The mixture A₄B₃C₂ in a one-dimensional trap, with contact forces

Four bosons A of mass 1, three bosons B of mass 3 and two bosons C of mass 4 move in ℝ, each with p²/2m + ½mx² (ħ = ω = 1). A pair at distance r has V = 0.5δ(r) for AA, V = −0.75δ(r) for AB, V = −0.5δ(r) for AC, V = −0.5δ(r) for BB, V = −0.75δ(r) for BC and V = 0.25δ(r) for CC. E is the ground-state energy.

Bounds, including those on the pairs' levels, are rounded outwards (lower ones down, upper ones up). The gap and percentages come from the printed numbers.

The total mass is 4 + 9 + 8 = 21. Post's identity makes H − 1/2 a sum of pair terms ½wp² + ½kr² + V, with k = mm′/21 and w = (m + m′)²/(21mm′). For gδ(r) the lowest level is η√(wk), where 2Γ(¾ − η/2)/Γ(¼ − η/2) = −γ and γ = g/(w³k)^¼.
pair | number | k | w | √(wk) | γ | η | level ≥
AA | 6 | 1/21 | 4/21 | 0.09524 | 3.712 | 1.2374 | 0.1178
AB | 12 | 1/7 | 16/63 | 0.19048 | −3.409975 | −5.79273 | −1.1034
AC | 8 | 4/21 | 25/84 | 0.2381 | −1.8783 | −1.6998 | −0.4048
BB | 3 | 3/7 | 4/21 | 0.2857 | −2.1433 | −2.2459 | −0.6417
BC | 6 | 4/7 | 7/36 | 0.33333 | −2.945942 | −4.31109 | −1.4371
CC | 1 | 16/21 | 4/21 | 0.38095 | 0.92808 | 0.87330 | 0.3326
So E ≥ 0.5 + 6 × 0.1178 − 12 × 1.1034 − 8 × 0.4048 − 3 × 0.6417 − 6 × 1.4371 + 0.3326 = −25.4875.

The internal kinetic energy of A₄, B₃ and C₂ can be reshared, since any normalized mix of pᵢ − P/N, pⱼ − P′/N′ and two species' relative momentum is conjugate to r, with P and P′ their total momenta. A share s from N bosons of total mass M gives like pairs w = 4s/M, and n unlike pairs √w = Σ√(s(N − 1)²/Mn) + √((M + M′)²/21MM′n). A gives 0.012 (was 4/21) to AA, 0.708 (was 3/7) to AB and 0.28 (was 8/21) to AC; B gives 0.231 (was 4/21) to AB, 0.362 (was 3/7) to BB and 0.407 (was 8/21) to BC; C gives 0.179 (was 4/21) to AC, 0.8 (was 3/7) to BC and 0.021 (was 8/21) to CC (0.19 s to optimize).
pair | w, rounded down | √(wk) | γ | η | level ≥
AA | 0.012 × 1 ≥ 0.012000 | 0.02390 | 29.52 | 1.4623 | 0.0349
AB | [√(0.708 × 3/16) + √(0.231 × 1/27) + √(169/9072)]² ≥ 0.35204 | 0.22426 | −2.669265 | −3.52845 | −0.7913
AC | [√(0.28 × 9/32) + √(0.179 × 1/64) + √(3/112)]² ≥ 0.24718 | 0.21698 | −2.158986 | −2.28026 | −0.4948
BB | 0.362 × 4/9 ≥ 0.16088 | 0.2626 | −2.4327 | −2.9185 | −0.7664
BC | [√(0.407 × 2/27) + √(0.8 × 1/48) + √(289/9072)]² ≥ 0.23156 | 0.36376 | −2.58418 | −3.30282 | −1.2015
CC | 0.021 × 1/2 ≥ 0.010500 | 0.08944 | 8.158 | 1.3692 | 0.1224
Now E ≥ 0.5 + 6 × 0.0349 − 12 × 0.7913 − 8 × 0.4948 − 3 × 0.7664 − 6 × 1.2015 + 0.1224 = −22.1304.

From above take exp(−½Σar²), with a = −0.054 for AA, 1 for AB, 1 for AC, 3 for BB, 4.4 for BC and 1.6 for CC. A pair has ⟨r²⟩ = (1/2)R and ⟨δ⟩ = 1/√(πR), where R is its resistance in a network of conductances a. Modes within A have stiffness −4 × 0.054 + 3 × 1 + 2 × 1 = 4.784, within B have stiffness 4 × 1 + 3 × 3 + 2 × 4.4 = 21.8 and within C have stiffness 4 × 1 + 3 × 4.4 + 2 × 1.6 = 20.4. Energies are rounded up.
pair | R | (1/4)a(1/m + 1/m′) | (1/4)kR | ⟨V⟩ | all such pairs
AA | 2/4.784 ≈ 0.4181 | −0.0270 | 0.0050 | 0.4363 | 2.4858
AB | (3/4)/4.784 + (2/3)/21.8 + 1/18.14 ≈ 0.24248 | 0.3334 | 0.0087 | −0.8593 | −6.2064
AC | (3/4)/4.784 + (1/2)/20.4 + 1/16.25 ≈ 0.2428 | 0.3125 | 0.0116 | −0.5724 | −1.9864
BB | 2/21.8 ≈ 0.09174 | 0.5000 | 0.0099 | −0.9313 | −1.2642
BC | (2/3)/21.8 + (1/2)/20.4 + 1/31.20 ≈ 0.08714 | 0.6417 | 0.0125 | −1.4334 | −4.6752
CC | 2/20.4 ≈ 0.09804 | 0.2000 | 0.0187 | 0.4505 | 0.6692
With the centre of mass, E ≤ −10.4772.

So −22.1304 ≤ E ≤ −10.4772. The gap 11.6532 is 40% of the trial state's Σ|⟨V⟩| = 29.4, and resharing closed 22% of Post's. Gaussians of the unrounded widths overshoot the reshared levels by totals of 2.4814 for AA, 3.6439 for AB, 1.5079 for AC, 0.8502 for BB, 2.6695 for BC and 0.3736 for CC, leaving 0.1267 for the trial state's extra kinetic energy and rounding. Attraction wins, as E is below the free 4.5. Without the trap this state has internal energy −11.327 or less, so some of the atoms bind by themselves.

Changing only AB gives:
V for AB | A's share to AB | Post | reshared | upper
0.75δ(r) | 0.178 | −9.462 | −7.006 | 1.525
−0.375δ(r) | 0.5 | −15.397 | −13.730 | −5.977
−1.5δ(r) | 0.867 | −65.392 | −46.573 | −23.815